Ten quantum particles joined as a tree with six leaves: bounds from springs

Ten distinguishable particles of mass 1 move in the three-dimensional continuum at zero total momentum. They are bonded along 1–2, 1–3, 2–5, 2–10, 3–4, 5–6, 5–7, 5–8, 5–9, and H = Σpᵢ²/2mᵢ + Σ_bonds v(r), with ħ = 1. Bound the ground-state energy E for v = ln r and v = r.

Bounds are rounded outwards (lower ones down, upper ones up), and the constants in their formulas in the safe direction. Percentages come from the printed numbers.

If the kinetic energy is at least Σap², with each p conjugate to its bond, then E is at least the sum of the lowest levels e(a) of ap² + v. The naive split divides each particle's 1/2m equally among its bonds. Any springs kr²/2 on the bonds give a split that wastes nothing: if their ground state has ⟨r²⟩ = (3/2)D on a bond, then a = kD²/2 and p = Σₗ⟨rₗ·r⟩pₗ/⟨r²⟩ (optimized Hall–Post). In the tables D, a and e are rounded down in turn, and sums count each bond of a row. For k = 1 the normal modes' z = ω² solve (z − 1)³(z⁶ − 15z⁵ + 81z⁴ − 195z³ + 208z² − 86z + 10) = 0, and are 0.187, 0.560, 1, 1, 1, 1.41, 2.86, 3.83, 6.15, so Σω = ΣD ≈ 11.50.
bonds | naive a | D | a
1–2 | 1/4 + 1/6 = 5/12 | 1.23884 | 0.76736
1–3 | 1/4 + 1/4 = 1/2 | 1.28835 | 0.82992
2–5 | 1/6 + 1/10 = 4/15 | 1.14670 | 0.65746
2–10 | 1/6 + 1/2 = 2/3 | 1.32153 | 0.87322
3–4 | 1/4 + 1/2 = 3/4 | 1.35738 | 0.92124
5–6, 5–7, 5–8, 5–9 | 1/10 + 1/2 = 3/5 | 1.28636 | 0.82736

For v = ln r, scaling gives e(a) ≥ 1.04433 + (ln a)/2. The best springs obey k ∝ 1/D, solved by iteration (0.1 s) and rounded.
bond | naive e | e at k = 1 | tuned k | D | a | e
1–2 | 0.6065 | 0.91193 | 0.89 | 1.31564 | 0.77025 | 0.91380
1–3 | 0.6977 | 0.95111 | 0.82 | 1.42181 | 0.82883 | 0.95045
2–5 | 0.3834 | 0.83464 | 1 | 1.16787 | 0.68196 | 0.85293
2–10 | 0.8415 | 0.97654 | 0.79 | 1.47745 | 0.86222 | 0.97020
3–4 | 0.9004 | 1.00331 | 0.74 | 1.57345 | 0.91602 | 1.00047
5–6 (×4) | 0.7889 | 0.94957 | 0.83 | 1.40874 | 0.82358 | 0.94728
Summing over bonds gives E ≥ 6.5851 (naive), 8.47581 (k = 1) and 8.47697 (tuned k). Parabolas α + 0.326 kr²/2 that touch v lie above it, so envelope theory gives Σα + (3/2)Σω ≤ 1.3425 + 15.7700 × √0.326, and E ≤ 10.3467. A Gaussian with variances sD has ⟨H⟩ ≤ 3.9425/s + 4.5 ln s + 4.7813, so E ≤ 8.6862 at s = 0.876. Write it as exp(−ρ²/4s). Any function of this hyperradius ρ sees at most −0.58408∇² + 9 ln ρ − 9.8812 in 27 dimensions, the operator that reproduces those terms, so E ≤ 8.6583. On a tree, a product of two-body ground states has no cross terms, so E ≤ 9 e(1) ≤ 9.3991, as e(1) ≤ 1.04434.
Thus 8.47697 ≤ E ≤ 8.6583. Relative to ⟨T⟩ = 4.5, the three splits fall short by 46%, 4.1% and 4.0%, and the envelope misses by 38%. Tuning the springs closes under 1% of the gap left at k = 1.

For v = r, scaling gives e(a) ≥ 2.3381 a^(1/3). The best springs obey k ∝ 1/√D, solved by iteration (0.1 s) and rounded.
bond | naive e | e at k = 1 | tuned k | D | a | e
1–2 | 1.746 | 2.14057 | 0.95 | 1.27103 | 0.76737 | 2.14057
1–3 | 1.855 | 2.19722 | 0.93 | 1.33586 | 0.82980 | 2.19712
2–5 | 1.504 | 2.03307 | 1 | 1.15498 | 0.66698 | 2.04283
2–10 | 2.042 | 2.23479 | 0.92 | 1.37498 | 0.86966 | 2.23175
3–4 | 2.124 | 2.27503 | 0.9 | 1.42954 | 0.91961 | 2.27368
5–6 (×4) | 1.972 | 2.19496 | 0.93 | 1.33274 | 0.82593 | 2.19370
Summing over bonds gives E ≥ 17.159 (naive), 19.66052 (k = 1) and 19.66075 (tuned k). Parabolas α + 0.693 kr²/2 that touch v lie above it, so envelope theory gives Σα + (3/2)Σω ≤ 6.946 + 16.672 × √0.693, and E ≤ 20.825. A Gaussian with variances sD has ⟨H⟩ ≤ 4.1679/s + 16.507 √s, so E ≤ 19.718 at s = 0.634. Functions of its hyperradius see at most −0.61747∇² + 3.2064 ρ in 27 dimensions, so E ≤ 19.710. On a tree, a product of two-body ground states has no cross terms, so E ≤ 9 e(1) ≤ 21.043, as e(1) ≤ 2.33811.
Thus 19.66075 ≤ E ≤ 19.710. Relative to the best upper bound, the three splits fall short by 13%, 0.25% and 0.25%, and the envelope misses by 5.7%. Tuning the springs closes under 1% of the gap left at k = 1.